Electrons at fillings 1/5, 3/8 and 3/5 of graphene's N = 2 Landau level, between two metal gates

Spin-polarized electrons on the infinite plane are confined to graphene's N = 2 Landau level, with ν particles per flux quantum. Lengths are in magnetic lengths ℓ, and energies in e²/ℓ. Metal planes lie at distance 1 on both sides. The pair potential is v(r) = Σⱼ (−1)ʲ/√(r² + 4j²), summed over all integers j, with transform v̂(k) = 2π tanh(k)/k. The level's form factor is F = 1 − (3/4)x + (1/16)x², with x = k². We bound ε, the least interaction energy per particle less the uniform mean field, in this projected model.

Bounds are rounded outwards: lower ones and their terms down, and upper ones (the trial states' energies) up. Gaps and percentages come from the printed numbers.

The guiding centres Rⱼ have a structure factor s = ⟨|Σⱼ exp(ik·Rⱼ)|²⟩/N ≥ 0, averaged over angles and without the mean density's peak. Write x = k² and [f] = ∫s f exp(−x/2) dx. A particle has on average aₘ = 2ν − 2(−1)ᵐ + [Lₘ] ≥ 0 partners of relative angular momentum m, with Laguerre's Lₘ(x). The statistics make aₘ = 0 for even m. Pairs of holes can't be negative in number either, so aₘ ≥ 8 − 4/ν for odd m. With U = (1 − (3/4)x + (1/16)x²)² v̂/(4π), ε = ε₀ + [U]/2, where ε₀ = −½∫U exp(−x/2) dx = −0.15592, rounded down. Since s ≥ 0, any W ≤ U has [W] ≤ [U]. A certificate is a W whose moment the constraints bound from below. Interval arithmetic proves each inequality for all x > 0.

Those are the pair constraints. For three-fermion operators O, ⟨O†O + OO†⟩ ≥ 0 gives matrix conditions on the same unknowns. T2 is for a pair with odd m and a hole with angular momentum j about it, up to some m + j. Its diagonal is aₘ/4 + [ψ] ≥ 1, where ψ = 2(i!/(i + l)!) xˡ Lᵢ⁽ˡ⁾(x)² exp(−x/2), i = min(m, j) and l = |m − j|. T1 is for three particles, up to some total angular momentum, and starts with 3a₁ + a₃ ≥ 16 − 16/(3ν).

ν = 1/5.
W = 0.1094L₀ + 0.0266L₁ + 0.0622L₂ + 0.0506L₃ + 0.0259L₄ + 0.0051L₅ = 0.2798 − 0.4319x + 0.4204x²/2 − 0.2052x³/6 + 0.0514x⁴/24 − 0.0051x⁵/120 ≤ U

x | 0.5 | 1 | 1.5 | 2 | 4 | 5.7 | 10 | 13.8
U | 0.1767 | 0.0372 | 0.0001 | 0.0196 | 0.2410 | 0.3189 | 0.0098 | 0.8759
W | 0.1123 | 0.0260 | −6×10⁻⁶ | 0.0161 | 0.2313 | 0.3188 | −0.0525 | 0.8718

So [W] = 0.2304 − 0.5596ν + 0.0266a₁ + 0.0506a₃ + 0.0051a₅, and ε ≥ −0.15592 + 0.05924 = −0.09668.

ν = 3/8.
W = 0.0661L₀ + 0.0432L₂ + 0.0375L₃ + 0.0189L₄ + 0.0022L₅ = 0.1679 − 0.2855x + 0.2911x²/2 − 0.1351x³/6 + 0.0299x⁴/24 − 0.0022x⁵/120 ≤ U

x | 0.5 | 1 | 1.8 | 4 | 7.5 | 10 | 17.8
U | 0.1767 | 0.0372 | 0.0071 | 0.2410 | 0.2228 | 0.0098 | 6.579
W | 0.0588 | 0.0067 | 0.0070 | 0.2138 | 0.2215 | −0.0238 | 6.520

So [W] = 0.177 − 0.3358ν + 0.0375a₃ + 0.0022a₅, and ε ≥ −0.15592 + 0.02553 = −0.13039.

ν = 3/5.
W = 0.0647L₀ + 0.0423L₂ + 0.0364L₃ + 0.0182L₄ + 0.002L₅ = 0.1636 − 0.2766x + 0.2807x²/2 − 0.1292x³/6 + 0.0282x⁴/24 − 0.002x⁵/120 ≤ U

x | 0.5 | 1 | 1.8 | 4 | 7.8 | 10 | 18.7
U | 0.1767 | 0.0372 | 0.0071 | 0.2410 | 0.1950 | 0.0098 | 9.013
W | 0.0578 | 0.0070 | 0.0069 | 0.2084 | 0.1944 | −0.0174 | 8.830

So [W] = 0.02848 + 0.0364(a₃ − 4/3) + 0.002(a₅ − 4/3), and ε ≥ −0.15592 + 0.01424 = −0.14168.

Upper bounds come from Hartree–Fock states. Uniform occupation gives νε₀, and each density wave adds its direct energy less its exchange. Laughlin's 1/p state has aₘ = 0 for m < p, so its energy is at most the largest that the constraints then allow. One crystal that converged poorly, and one with nearly the same aₘ as another, are left out.

State | ν = 1/5 | ν = 3/8 | ν = 3/5
uniform occupation | −0.0311 | −0.0584 | −0.0935
stripes | −0.0694 (period 5.3) | −0.0975 (period 5.5) | −0.1193 (period 5.5)
triangular Wigner crystal | −0.0815 | −0.0792 | −0.1052 (of holes)
triangular crystal of 2-particle bubbles | −0.0627 | −0.1032 | −0.1215 (of holes)
Laughlin fluid | −0.0619 (1/5) | – | –
triangular crystal of 3-particle bubbles | – | −0.0927 | −0.1169 (of holes)
domains of Laughlin's 1/3 and 2/3 | – | −0.0263 | −0.0702
triangular crystal of 4-particle bubbles | – | – | −0.1076 (of holes)

Optimized lower bounds follow, first from the pair constraints up to a given m, and last with one group of them left out.

Constraints | ν = 1/5 | ν = 3/8 | ν = 3/5 | Time
s ≥ 0 alone | −0.1560 | −0.1560 | −0.1560 | –
m ≤ 1 | −0.1560 | −0.1560 | −0.1560 | 0.03 s
m ≤ 3 | −0.1329 | −0.1481 | −0.1518 | 0.03 s
m ≤ 5 | −0.0967 | −0.1302 | −0.1416 | 0.05 s
m ≤ 7 | −0.0943 | −0.1290 | −0.1405 | 0.06 s
m ≤ 11 | −0.0943 | −0.1287 | −0.1404 | 0.08 s
m ≤ 15 | −0.0940 | −0.1283 | −0.1401 | 0.09 s
m ≤ 19 | −0.0938 | −0.1281 | −0.1400 | 0.1 s
pairs and T1 to 15 | −0.0938 | −0.1279 | −0.1391 | 0.3 s
pairs and T2 to 4 | −0.0938 | −0.1281 | −0.1400 | 0.1 s
pairs and T2 to 10 | −0.0934 | −0.1232 | −0.1360 | 0.4 s
pairs and T1 to 15 and T2 to 16 | −0.0921 | −0.1213 | −0.1341 | 1.1 s
m ≤ 19 without the statistics' zeros | −0.0940 | −0.1300 | −0.1415 | –
m ≤ 19 without aₘ ≥ 0 | −0.1536 | −0.1541 | −0.1400 | –
m ≤ 19 without hole pairs | – | – | −0.1547 | –

With gaps relative to the best trial state's gain over uniform occupation:
At ν = 1/5, −0.0921 ≤ ε ≤ −0.0815 (21%); T1 and T2 close 14% of the gap that pairs leave.
At ν = 3/8, −0.1213 ≤ ε ≤ −0.1032 (40%); T1 and T2 close 27% of the gap that pairs leave.
At ν = 3/5, −0.1341 ≤ ε ≤ −0.1215 (45%); T1 and T2 close 32% of the gap that pairs leave.

The first amplitudes at the relaxations' optima are uncertified, and 0 means under 0.0005.

m | 1 | 3 | 5 | 7
pseudopotential Vₘ | 0.0706 | 0.0758 | 0.0182 | 0.00485
ν = 1/5: aₘ with pair constraints | 0 | 0 | 0 | 0.83
with T1 and T2 | 0 | 0 | 0.005 | 2.31
in the best trial state | 0.01 | 0.17 | 0.70 | 1.39
ν = 3/8: aₘ with pair constraints | 1.04 | 0 | 0.94 | 5.23
with T1 and T2 | 1.07 | 0 | 2.35 | 1.75
in the best trial state | 1.10 | 0.66 | 1.48 | 1.91
ν = 3/5: aₘ with pair constraints | 2.13 | 1.33 | 2.22 | 4.69
with T1 and T2 | 2.15 | 1.39 | 3.06 | 2.29
in the best trial state | 2.09 | 1.90 | 2.46 | 2.71